Exactly solvable pieces for the mixed-spin (1, 1/2) Heisenberg model on the dice lattice

Spins 1 (A sites) and 1/2 (B sites) sit on the infinite dice lattice (the dual of the tiling 3.6.3.6). Its 2D cell has three sites (A, B1, B2), and B1(1,0) is B1 shifted by (1,0) cells. Each cell's six bonds are equivalent, with J = 1: A–B1, A–B1(1,0), A–B1(0,1), A–B2, A–B2(−1,0), A–B2(0,−1).
H = Σ J Sᵢ·Sⱼ counts each bond once, with ħ = 1. Bound the ground-state energy per site, e.

Decimal bounds are rounded outwards (lower ones down, upper ones up). Gaps and percentages come from the printed numbers.

Let c be the mean of ⟨S·S⟩ over the bonds. There are 2 bonds per site, so e = 2c. An operator inequality on a small piece, averaged over its symmetry copies, constrains c in any state. Minimizing e under such constraints gives a lower bound. A piece's sites are numbered as listed, and a sum of spins shares its letter with its quantum number.

Single bonds allow −1 ≤ c ≤ 1/2 for spins 1/2 and 1, so e ≥ −2, with the optimum c = −1.

Stars.
(a) On the three-arm star {B1, A, A(−1,0), A(0,−1)}, K = S₂+S₃+S₄ and T = S₁+K give S₁·K = (1/2)T(T+1) − (1/2)K(K+1) − 3/8, with minimum −2 at (K, T) = (3, 5/2) (next −3/2 at (2, 3/2), then −1 at (1, 1/2)). Its three bonds give 3c ≥ −2, which the last optimum's −3 violates.
By (a), e = (2/3)(3c) ≥ −4/3, now at c = −2/3.

Complete multipartite pieces.
(b) On the square {B2, B1(1,0), A, A(1,0)} (opposite corners first), K = S₁+S₂, L = S₃+S₄ and T = K+L give K·L = (1/2)T(T+1) − (1/2)L(L+1) − (1/2)K(K+1), with minimum −3 at (K, L, T) = (1, 2, 1) (next −2 at (1, 1, 0)). Its four bonds give 4c ≥ −3, which the last optimum's −8/3 satisfies.
They gain nothing, as c = −2/3 still satisfies the one inequality kept for these pieces.

Trial states give upper bounds.
Put B1 and B2 down and A up in every cell. Then 6 of 6 bonds are antiparallel, so c = −1/2 and e ≤ −1.
On each antiparallel bond, with i up and j down, now apply exp(−2iθ SˣᵢSʸⱼ), and write s = sin θ, u = cos θ. These gates commute, and a partner of spin S shortens a site's mean spin by u^(2S). Summing 2S over a site's partners gives m = 6. With g = uᵐ⁻¹, a gated bond's ⟨S·S⟩ is multiplied by gᵢgⱼ + s(gᵢ + gⱼ):
  c = −(1/2)u¹⁰ − su⁵
At s = 0.18, c ≈ −0.58985 and e ≤ −1.1797.

Each row keeps the pieces above it, except in the last column. Gaps run from the exact fractions above to the −1.1797 of the gated state, relative to its magnitude.
pieces added | inequalities kept for these pieces (the strongest for each left side) | e ≥ | gap | e ≥ from these and single bonds
single bonds | 2 | −2.0000 | 70% | −2.0000
stars | 1 | −1.3334 | 13% | −1.3334
complete multipartite pieces | 1 | −1.3334 | 13% | −1.5000
The last column also rests on:
  for complete multipartite pieces, e = (1/2)(4c) ≥ −3/2

So −1.3334 ≤ e ≤ −1.1797.